Extinction rate of branching run-and-tumble particles

Each site of an infinite chain is empty (0) or holds a particle (moving right, R, or left, L). Strings of adjacent sites change as follows:
R → 0 and L → 0 at rate 1 each
R0 → 0R and 0L → L0 at rate 0.5 each
R → L and L → R at rate 2 each
R0 → RR and 0L → LL at rate 0.5 each
RL → LR at rate 1.5
Bound the gap α above the empty state: the supremum of the rates at which the mean particle number decays exponentially from every finite start.

Bounds are rounded outwards (lower ones down, upper ones up). Percentages come from the printed bounds.

Let [w] count the occurrences of a pattern w, with * for any site, and let a prime denote the expected rate of change. Empty sites can be eliminated, as in [R0] = [R] − [RL] − [RR]. Then
[L]′ = −2.5[L] + 2[R] − 0.5[LL] − 0.5[RL]
[R]′ = 2[L] − 2.5[R] − 0.5[RL] − 0.5[RR]
[LL]′ = 0.5[L] − 7[LL] + 2[LR] + 1.5[RL] + [L*L] − 0.5[LLL] + 0.5[LRL] − [RLL]
[LR]′ = 2[LL] − 7[LR] + 1.5[RL] + 2[RR] + 0.5[LLR] − [LRL] + 0.5[LRR] − [RLR]
[RL]′ = 2[LL] − 7.5[RL] + 2[RR] + 2[R*L] − 0.5[RLL] − 0.5[RRL]
[RR]′ = 0.5[R] + 2[LR] + 1.5[RL] − 7[RR] + [R*R] + 0.5[RLR] − [RRL] − 0.5[RRR]

Lower bounds. These equations need not close. It is enough to find a combination F, at least a multiple of the particle number, with F′ ≤ −γF in every finite configuration; then α ≥ γ.
- F = [L] + [R] has F′ = −0.5[L] − 0.5[R] − 0.5[LL] − [RL] − 0.5[RR]. On the configurations R, L, RR, RL, LR, LL, −F′/F is 0.50, 0.50, 0.75, 1.00, 0.50, 0.75. In general −F′ − 0.5F = 0.5[RR] + [RL] + 0.5[LL] ≥ 0, so α ≥ 0.5.
- F = 15[L] + 15[R] − 3[LL] − 2[LR] − 4[RL] − 3[RR] = 12[R] + 12[L] + 2[0R] + 3[0L] + [R0] has F′ = −9[L] − 9[R] + 1.5[LL] + 2[LR] + 3[RL] + 1.5[RR] − 3[L*L] + 1.5[LLL] − [LLR] + 0.5[LRL] − [LRR] − 8[R*L] − 3[R*R] + 5[RLL] + 0.5[RLR] + 5[RRL] + 1.5[RRR]. On the configurations R, L, RR, RL, LR, LL, −F′/F is 0.60, 0.60, 0.61, 0.58, 0.57, 0.61. In general −F′ − 0.57F = 1.11[RR] + 0.18[RL] + 0.04[LR] + 1.11[LL] + 0.45[0R0] + 0.45[0L0] + 3[R0R] + 8[R0L] + 1.05[RRR] + 2.55[RRL] + 2.05[RLR] + 2.55[RLL] + 3[L0L] + 0.55[LRR] + 2.05[LRL] + 0.55[LLR] + 1.05[LLL] ≥ 0, so α ≥ 0.57.

Upper bounds. Ending the process once its particles span more than 2 sites only speeds the decay. The shapes R, L, RR, RL, LR, LL then have the generator G = [[−3.5,2,0.5,0,0,0], [2,−3.5,0,0,0,0.5], [2,0,−7,2,2,0], [1,1,2,−7.5,1.5,2], [1,1,2,0,−8,2], [0,2,0,2,2,−7]]. The vector f = (31, 31, 30, 34, 26, 30) has −Gf = (31.5, 31.5, 28, 34, 26, 28) ≤ 1.02f, so α ≤ 1.02. Widths 1, 2, 3, 5, 7 with f optimized give 1.50, 1.01, 0.810, 0.672, 0.634 (the last in 2 s).

An F with F′ ≥ −γF likewise gives α ≤ γ. Linear programs over the patterns up to each length, verified in integers, give:
length | α ≥ | α ≤ | seconds
1 | 0.500 | 1.00 | 0.2
2 | 0.598 | 0.795 | 0.2
3 | 0.613 | 0.704 | 0.3
4 | 0.616 | 0.660 | 0.8
5 | 0.616 | 0.639 | 9.7

So 0.616 ≤ α ≤ 0.634, a width of 2.8% of the upper bound. Counts of single sites reach 79% of the upper bound.